Choosing N-representability conditions beyond P, Q and G: 11 electrons in 8 orbitals of the radical cation of cyclic ozone

O₃⁺, the radical cation of cyclic ozone (SMILES O1OO1, with its heavy atoms numbered from the left). Bond lengths in Å: O1–O3 1.44. We keep 11 electrons in 8 localized ROHF/cc-pVDZ orbitals of the doublet, and freeze the other 12. Filled in the mean field: 1 = s(O1), 2 = sp(O2), 3 = σ(O1–O3), 4 = p(O1), 5 = p(O3). Half filled: 6 = p(O2). Empty: 7 = σ*(O1–O3), 8 = outer π(O1–O2–O3). Outer orbitals lie beyond the valence shells.

H = Σ h_pq E_pq + ½ Σ (pq|rs)(E_pq E_rs − δ_qr E_ps), where E_pq = a_p†a_q + b_p†b_q, and a and b annihilate up and down electrons. Our bounds are for this finite model, defined by these rounded integrals, with h_pq = h_qp, (pq|rs) = (qp|rs) = (rs|pq) and all others zero. Repulsion integrals under 15 were replaced by their mean field. All energies are in millihartree.
h11 = −6434, h22 = −5870, h33 = −6282, h44 = −6156, h55 = −5430, h66 = −5639, h77 = −5684, h88 = −4074, h12 = 3, h13 = −268, h17 = −160, h23 = 56, h37 = −370, h45 = −146, h46 = 86, h48 = 683, h56 = −174, h58 = 210, h68 = −85
(11|11) = 878, (11|22) = 308, (11|33) = 560, (11|44) = 747, (11|55) = 318, (11|66) = 381, (11|77) = 580, (11|88) = 498, (22|22) = 933, (22|33) = 336, (22|44) = 369, (22|55) = 369, (22|66) = 739, (22|77) = 333, (22|88) = 382, (33|33) = 705, (33|44) = 560, (33|55) = 560, (33|66) = 416, (33|77) = 665, (33|88) = 465, (44|44) = 768, (44|55) = 356, (44|66) = 447, (44|77) = 562, (44|88) = 522, (55|55) = 768, (55|66) = 447, (55|77) = 562, (55|88) = 420, (66|66) = 747, (66|77) = 411, (66|88) = 433, (77|77) = 669, (77|88) = 465, (88|88) = 445
(13|13) = 58, (14|14) = 132, (16|16) = 17, (17|17) = 77, (18|18) = 25, (26|26) = 119, (34|34) = 23, (35|35) = 23, (37|37) = 229, (46|46) = 77, (47|47) = 23, (48|48) = 89, (56|56) = 77, (57|57) = 23, (58|58) = 46, (68|68) = 48
(11|17) = −35, (11|37) = 217, (11|45) = −27, (11|46) = −134, (11|48) = −162, (11|56) = 19, (11|58) = 17, (11|68) = 55, (22|45) = 38, (22|46) = 122, (22|48) = −35, (22|56) = 122, (22|58) = −31, (22|68) = −102, (33|13) = 51, (33|17) = 64, (33|23) = −16, (33|46) = −53, (33|48) = −73, (33|56) = −53, (33|58) = −42, (33|68) = 40, (44|13) = 19, (44|37) = 179, (44|45) = −16, (44|46) = −111, (44|48) = −154, (44|56) = 29, (44|58) = 15, (44|68) = 45, (55|17) = 50, (55|37) = −179, (55|45) = −16, (55|46) = 29, (55|56) = −111, (55|58) = −109, (55|68) = 28, (66|45) = 34, (66|46) = 102, (66|48) = −48, (66|56) = 102, (66|58) = −38, (66|68) = −83, (77|13) = 26, (77|17) = 43, (77|45) = −21, (77|46) = −56, (77|48) = −86, (77|56) = −56, (77|58) = −53, (77|68) = 48, (88|37) = 45, (88|46) = −31, (88|48) = −64, (88|68) = 16
(13|17) = 63, (13|37) = 17, (14|16) = −45, (14|18) = −38, (14|34) = 18, (14|47) = 16, (17|37) = −15, (24|26) = 32, (25|26) = 32, (26|28) = −25, (34|47) = 22, (35|57) = −22, (37|46) = −62, (37|48) = −74, (37|56) = 62, (37|58) = 57, (45|46) = 19, (45|56) = 19, (45|68) = −15, (46|48) = 42, (46|56) = 26, (46|58) = −17, (46|68) = −42, (48|56) = −16, (48|68) = −18, (56|58) = 28, (56|68) = −36

How cheaply can we bound the energy E of the lowest doublet to within 1? The variational 2-RDM (two-electron reduced density matrix) lower bound, or bootstrap, is a semidefinite program. Its unknowns are the one- and two-body moments (expectation values), and it minimizes ⟨H⟩ under conditions that the true state meets. The moments that it finds, the minimizer, need not be those of any state. They can be taken real, and averaged over spin rotations and the changes of orbitals' signs that leave H unchanged. For an open shell, averaging over rotations makes the program smaller but the bound weaker. We start with the sum rules ⟨N⟩ = 11, ⟨E_pq N⟩ = 11⟨E_pq⟩ and ⟨S²⟩ = ¾, and with ⟨O†O⟩ ≥ 0 for every O that removes two electrons (the P condition), adds two (Q) or moves one (G). At each step we try further conditions, going on to larger ones, up to a limit, if none gains much. We shortlist them by their results, and from that list keep the cheapest that meets the target, or else the cheapest that gains at least half as much as the best.

For orbital 1, say, n1 = E11, m1 = 2 − n1, q1 = n1 − 1, S1 is its spin, and s1 and d1 project on single and double occupation. A configuration lists the number of electrons in each orbital. The upper bound comes from a trial state, here the lowest doublet eigenvector, at −39980.84. Its main configurations, with their weights rounded down, are 22222100 94.0%, 22022120 2.6%, 22121210 0.66%, 22112210 0.63%, 22112111 0.29%, 22212200 0.24%. Numbers are computed in floating point unless they are called proved. Proved bounds are rounded outwards. Unproved energies and gains can be off by 1 in their last digit, as we round them so that they add up. Working uses the printed numbers, an expectation value given without working uses the unrounded moments, and a 0 may be a small number rounded.

Step 1. P, Q and G give −39992.39, which leaves a gap of 11.55. We show a few of the moments, rounded, in units of 10⁻⁴. We mostly pick ones that differ a lot from the trial state's, or that a test below depends on.
moment | meaning | trial state | minimizer
d8 | outer π(O1–O2–O3) doubly occupied | 12 | 58
m5 | holes in p(O3) | 150 | 277
s6 | p(O2) singly occupied | 9808 | 9678
S3·S6 | spin correlation of σ(O1–O3) and p(O2) | 0 | 82
S6·S8 | spin correlation of p(O2) and outer π(O1–O2–O3) | −27 | −90
E84 | an electron from p(O1) to outer π(O1–O2–O3) | 109 | 151
E84² | a pair from p(O1) to outer π(O1–O2–O3) | −576 | −978
Against the trial state, the minimizer changes the terms of H that move no electrons by +19.8. Among the others, it saves most on moving a pair from p(O1) to outer π(O1–O2–O3) (−3.6), then an electron from p(O1) to outer π(O1–O2–O3) (−3.4), then an electron from p(O3) to outer π(O1–O2–O3) (−2.9).

Erdahl's T1 condition is ⟨O†O + OO†⟩ ≥ 0 for any sum O of products of three annihilators. The three-body terms cancel. T2 is like T1, but for products of a creator followed by two annihilators. The negative eigenvalues of the whole T1 matrix, over spin orbitals, add up to −966 in those units, with most weight on products of the orbitals 468 (17%), 348 (12%), 568 (9%) and 367 (7%). Those of T2 add up to −4910, led by 8†68 (6%), 8†78 (4%), 7†48 (4%) and 8†48 (4%).

To find the numbered tests, we scan thousands of simple inequalities at the minimizer, and pick a few that it breaks, favouring short ones with a large estimated gain. For contrast, we sometimes add one that it meets.

(1) An odd number of electrons in p(O2) leaves a net spin. With Y = q6 and T = S6 + 2 S8, Y + 2Tz is odd, so its square is at least 1, and averaging over rotations gives 3Y² + 4T² ≥ 3.
⟨Y²⟩ = ⟨1 − s6⟩ = 10000 − 9678 = 322
⟨T²⟩ = ⟨¾ s6 + 3 s8 + 4 S6·S8⟩ = ¾(9678) + 3(28) + 4(−90) = 6982.5
⟨3Y² + 4T² − 3⟩ = 3(322) + 4(6982.5) − 30000 = −1104, which is impossible. The trial state gives 598. Mixing in 1104/1702 ≈ 65% of the trial state would repair it, so alone it can close at most that much of the gap.

(2) The spin of outer π(O1–O2–O3) can't pair fully with p(O3) and p(O2) at once. They have spin j ≤ 1, and its product with a spin ½ is at least −(j + 1)/2. So S8·(S5 + S6) ≥ −s8.
⟨s8 + S5·S8 + S6·S8⟩ = 28 + (−25) + (−90) = −87, which is impossible. The trial state gives 44. So alone it can close at most 87/131 ≈ 66% of the gap.

T2′ extends T2 by letting each of its two squares add its own single annihilators, on any of the same orbitals, to O. Braces limit O to some orbitals. Three sets in braces give the orbitals for each of O's three factors. We can ask that a few orbitals have a positive reduced density matrix, with only the electron numbers and spins that the other orbitals can complete. Its higher moments are new unknowns, shared with any other condition on those orbitals. Three-positivity is ⟨O†O⟩ ≥ 0 for every O with terms of degree one and three, with the three-body moments as new unknowns.
A condition's cost is its number of Lagrange multipliers: one for an equation or inequality, and r(r + 1)/2 for each spin block with r rows, which makes 6304 for P, Q and G. Its least eigenvalue is that of its matrix at the current minimizer, in the moments' units, with a row for each distinct product of operators. Its gain is the rise in the bound when we add it and solve again. A density matrix has a row for each allowed state. Higher moments are chosen to make the least eigenvalue as large as possible, even where kept conditions share them.
To search for good orbitals for a type of condition, we estimate the gains of many choices, solve with up to three of the most promising, and list the best. Other candidates may just take the orbitals of a numbered test. In all we solve with 13 conditions, and list 8.
condition | cost | least eigenvalue | gain
(1) alone | 1 | – | 1.55
(2) alone | 1 | – | 1.57
density matrix of {6,8} | 15 | −12 | 1.66
T2′ on {4,8}†{5,6}{6,8} | 274 | −50 | 1.92
T2 on {4,5,8}†{5,6}{6,8} | 276 | −54 | 2.20
T1 on {1,4,5,6,8} | 875 | −34 | 1.99
T1 on {4,5,7}{4,5,8}{3,4,5,6} | 1039 | −34 | 2.91
three-positivity on {4,6,8} | 1094 | −41 | 2.80
We keep (2) alone, and the gap falls to 9.98.

Step 2.
moment | meaning | trial state | minimizer
d8 | outer π(O1–O2–O3) doubly occupied | 12 | 33
m5 | holes in p(O3) | 150 | 265
S3·S6 | spin correlation of σ(O1–O3) and p(O2) | 0 | 80
S6·S8 | spin correlation of p(O2) and outer π(O1–O2–O3) | −27 | −58
E73E84 | electrons from σ(O1–O3) to σ*(O1–O3) and from p(O1) to outer π(O1–O2–O3) | 1064 | 1340

The negative eigenvalues of T1 add up to −647, led by 468 (18%), 348 (12%), 367 (8%) and 377 (7%). Those of T2 add up to −3522, led by 7†48 (4%), 8†68 (3%), 6†37 (3%) and 3†36 (3%).

(3) While outer π(O1–O2–O3) holds one electron, the other orbitals have spin 0 or 1, to make ½ in all. Then S8·S = ½(S² + S8² − (S − S8)²) is ¾ or −¼. So S8·S ≥ −¼ s8.
⟨S8·S⟩ = ⟨¾ s8 + S1·S8 + S2·S8 + S3·S8 + S4·S8 + S5·S8 + S6·S8 + S7·S8⟩ = ¾(71) + 0 + 0 + 0 + (−31) + (−13) + (−58) + (−2) ≈ −51
⟨¼ s8 + S8·S⟩ = ¼(71) + (−51) ≈ −33, which is impossible. The trial state gives 25.3. So alone it can close at most 33/58.3 ≈ 57% of the gap.

(4) W = 2 S6·S8 + S4·S8 vanishes unless outer π(O1–O2–O3) has an unpaired electron. If only orbital 6 has one too, W ≥ −3/2, and if only 4 has, W ≥ −¾. If both have, W is ¾ in the quartet and −¾ ± ½√3 in the doublets. So, rounding down, W ≥ −(13/8) s8.
⟨(13/8) s8 + 2 S6·S8 + S4·S8⟩ = (13/8)(71) + 2(−58) + (−31) ≈ −32, which is impossible. The trial state gives 67.

Doublet or quartet limits O to that spin.
We solve with 18 conditions, and list 12. From a long list like this one we also drop some at random, but never the best of all.
condition | cost | least eigenvalue | gain
(3) alone | 1 | – | 0.71
(3) for every choice of orbitals | 8 | – | 0.71
density matrix of {4,6,8} | 104 | −1.5 | 1.30
T2 on {4,8}†{4,6}{4,8} | 126 | −18 | 0.73
(4) for every choice of orbitals | 336 | – | 0.26
T1 on {2,4,5,6,8} | 875 | −23 | 1.10
T2′ on {4,5,8}†{4,6}{5,6,8} | 981 | −23 | 1.43
T1 on {4,5,7}{4,5,8}{3,4,5,6} | 1039 | −22 | 1.56
quartet T2 on {3,4,5,6,8} | 1275 | −34 | 2.05
quartet T1 | 1596 | −22 | 0.47
density matrices of {2,4,6,8} and {4,5,6,8} | 1694 | −1.0 | 5.50
T1 on {1,3,4,5,7,8} | 2695 | −24 | 0.96
We keep the density matrices of {2,4,6,8} and {4,5,6,8}, and the gap falls to 4.48.

Step 3.
moment | meaning | trial state | minimizer
s6 | p(O2) singly occupied | 9808 | 9738
S3·S6 | spin correlation of σ(O1–O3) and p(O2) | 0 | 57
S6·S7 | spin correlation of p(O2) and σ*(O1–O3) | 0 | −49
E73² | a pair from σ(O1–O3) to σ*(O1–O3) | −3143 | −3255
E73E65 | electrons from σ(O1–O3) to σ*(O1–O3) and from p(O3) to p(O2) | −1125 | −1301

The negative eigenvalues of T1 add up to −211, led by 367 (17%), 577 (15%), 377 (15%) and 177 (5%). Those of T2 add up to −2077, led by 7†38 (4%), 7†37 (4%), 3†37 (3%) and 3†36 (3%).

We solve with 16 conditions, and list 12.
condition | cost | least eigenvalue | gain
density matrix of {1,3,5,7} | 847 | −0.40 | 0.44
quartet T2 on {3,4,5,6,8} | 1275 | 0.45 | 0.00
quartet T1 | 1596 | 1.9 | 0.00
quartet T2 on {1,3,7}†{1,4,5,6,7,8}{3,4,5,6,7,8} | 2016 | −12 | 0.28
T1 on {3,7,8}{3,6,7,8}{1,4,5,6,7,8} | 2398 | −21 | 0.01
T2′ on {1,3,5,7} | 2928 | −14 | 0.16
T1 on {1,2,3,4,5,6,7} | 6958 | −30 | 0.24
T1 on {3,6,7,8}{3,5,6,7,8}{1,2,4,5,6,7,8} | 7148 | −28 | 0.12
T2′ on {1,3,4,5,7} | 10455 | −26 | 0.54
quartet T2 on {1,3,5,6,7,8}†{1,3,4,5,6,7,8}{2,3,4,5,6,7,8} | 14196 | −14 | 0.42
all of T1 | 15792 | −34 | 0.48
T2 on {1,3,4,5,7}†{3,4,5,6,8}{3,4,5,7,8} | 17385 | −35 | 0.55
The last addition has cut the gain of quartet T2 on {3,4,5,6,8} from 2.05 to 0.00. We keep the density matrix of {1,3,5,7}, and the gap falls to 4.04.

Step 4.
moment | meaning | trial state | minimizer
q6 | excess electrons in p(O2) | 191 | 246
m1q6 | holes in s(O1) times excess electrons in p(O2) | 5 | −13
S3·S6 | spin correlation of σ(O1–O3) and p(O2) | 0 | 37
S6·S7 | spin correlation of p(O2) and σ*(O1–O3) | 0 | −30
E73² | a pair from σ(O1–O3) to σ*(O1–O3) | −3143 | −3265
Against the trial state, the minimizer changes the terms of H that move no electrons by +10.2. Among the others, it saves most on moving a pair from σ(O1–O3) to σ*(O1–O3) (−2.8), then two electrons from σ(O1–O3) and p(O1) to p(O2) and σ*(O1–O3) (−2.0), then two electrons from σ(O1–O3) and p(O3) to p(O2) and σ*(O1–O3) (−1.9).

The negative eigenvalues of T1 add up to −190, led by 377 (14%), 367 (13%), 577 (7%) and 477 (7%). Those of T2 add up to −1783, led by 7†38 (5%), 3†37 (4%), 7†37 (4%) and 7†48 (3%).

(5) An orbital that is empty or doubly occupied acts as a spin ½ (Anderson's pseudospin), which adding a pair flips. W = ¼[(n1 − 1)(n6 − 1) − (E16² + E61²)] is a product of the pseudospins of s(O1) and p(O2). It is ¼ or −¾ if neither is singly occupied, and otherwise 0. So W ≤ ¼(1 − s6).
⟨¼(1 − s6) − W⟩ = ⟨¼ − ¼ q6 − ¼ s6 + ¼ m1q6 + ½ E61²⟩ = 2500 − ¼(246) − ¼(9748) + ¼(−13) + ½(−2) = −2.75, which is impossible. The trial state gives 1.2.

(6) Let F be the part of H on s(O1) and p(O2), with the mean field of electrons outside (2 in orbital 2, 2 in orbital 3, 2 in orbital 4, 2 in orbital 5), which makes h11 = −2758, h66 = −1814 and h16 = 0.
Diagonalizing it for each number of electrons and spin that can occur there, and rounding down to eighths, shows that F is at least: (0, 0) 0, (1, ½) −2758, (2, 0) −4638.25, (2, 1) −4208, (3, ½) −5707, (4, 0) −6029.
With X = n1 + n6 − 3 and T = S1 + S6, it follows that F ≥ L = −6014 − 502 X + 486 X² + 409 T². This is a subsystem constraint.
As plain numbers, the minimizer has ⟨F⟩ = −5701.2, ⟨X⟩ = 0.0171, ⟨X²⟩ = 0.0393 and ⟨T²⟩ = 0.7355, so ⟨F − L⟩ = −5701.2 + 6014 + 502(0.0171) − 486(0.0393) − 409(0.7355) ≈ 1.46, so it holds. The trial state gives 2.71.

We solve with 7 conditions, and list 6.
condition | cost | least eigenvalue | gain
(6) alone | 1 | – | 0.00
density matrix of {1,6} | 15 | −1.4 | 0.01
(5) for every choice of orbitals | 56 | – | 0.01
density matrix of {1,4,5,6} | 847 | −0.26 | 0.16
all of T1 | 15792 | −27 | 0.37
T2 on {1,3,4,5,6,7,8}†{3,4,6,7,8}{1,3,4,6,7,8} | 35700 | −38 | 0.73
We keep all of T1, and the gap falls to 3.67.

Step 5.
moment | meaning | trial state | minimizer
n7 | electrons in σ*(O1–O3) | 824 | 914
q6 | excess electrons in p(O2) | 191 | 242
s6 | p(O2) singly occupied | 9808 | 9750
E73² | a pair from σ(O1–O3) to σ*(O1–O3) | −3143 | −3262
E73E64 | electrons from σ(O1–O3) to σ*(O1–O3) and from p(O1) to p(O2) | 1098 | 1248

The negative eigenvalues of T2 add up to −760, led by 3†37 (6%), 7†37 (6%), 7†38 (3%) and 1†17 (2%).

We solve with 5 conditions, and list 4.
condition | cost | least eigenvalue | gain
density matrix of {1,3,6,8} | 847 | −0.13 | 0.09
three-positivity on {3,4,6,7,8} | 21330 | −7.8 | 0.34
T2 on {1,3,4,5,6,7,8}†{3,4,6,7,8}{1,3,4,6,7,8} | 35700 | −18 | 0.59
T2′ on {1,3,4,5,6,7,8}†{3,4,5,6,7,8}{3,4,5,6,7,8} | 41076 | −43 | 1.93
We keep T2′ on {1,3,4,5,6,7,8}†{3,4,5,6,7,8}{3,4,5,6,7,8}, and the gap falls to 1.74.

In one more step we solve with 6 conditions, but the one that we would keep narrows the gap by only 8%. We stop without it.

These five additions cost 59410, and fall short of the target. Leaving out each addition in turn would lose 0.00, 0.10, 0.09, 0.06 and 1.93. For comparison, P, Q and G would leave 7.61 with all of T1 at a cost of 15792, or 1.00 with all of T2′ at a cost of 164856.

For the member of the multiplet with Sz = S, which S₊ annihilates, instead of the average over rotations, P, Q and G alone would cost 18200 and leave an energy gap of 5.48.

For the conditions that we kept, the Lagrange multipliers write H as a constant plus terms with nonnegative expectation values (a sum-of-squares certificate, too long to print). Rounding them and the trial state, checking in exact arithmetic and rounding the result outwards proves −39982.58 ≤ E ≤ −39980.83.
Evaluating the certificate in the trial state shows where the remaining gap is, rounded so as to add up: 0.13 in Q, 0.48 in G, 0.08 in the density matrices of {2,4,6,8} and {4,5,6,8}, 0.05 in the density matrix of {1,3,5,7}, 0.07 in all of T1 and 0.93 in T2′ on {1,3,4,5,6,7,8}†{3,4,5,6,7,8}{3,4,5,6,7,8}. The other conditions have under 0.01 each.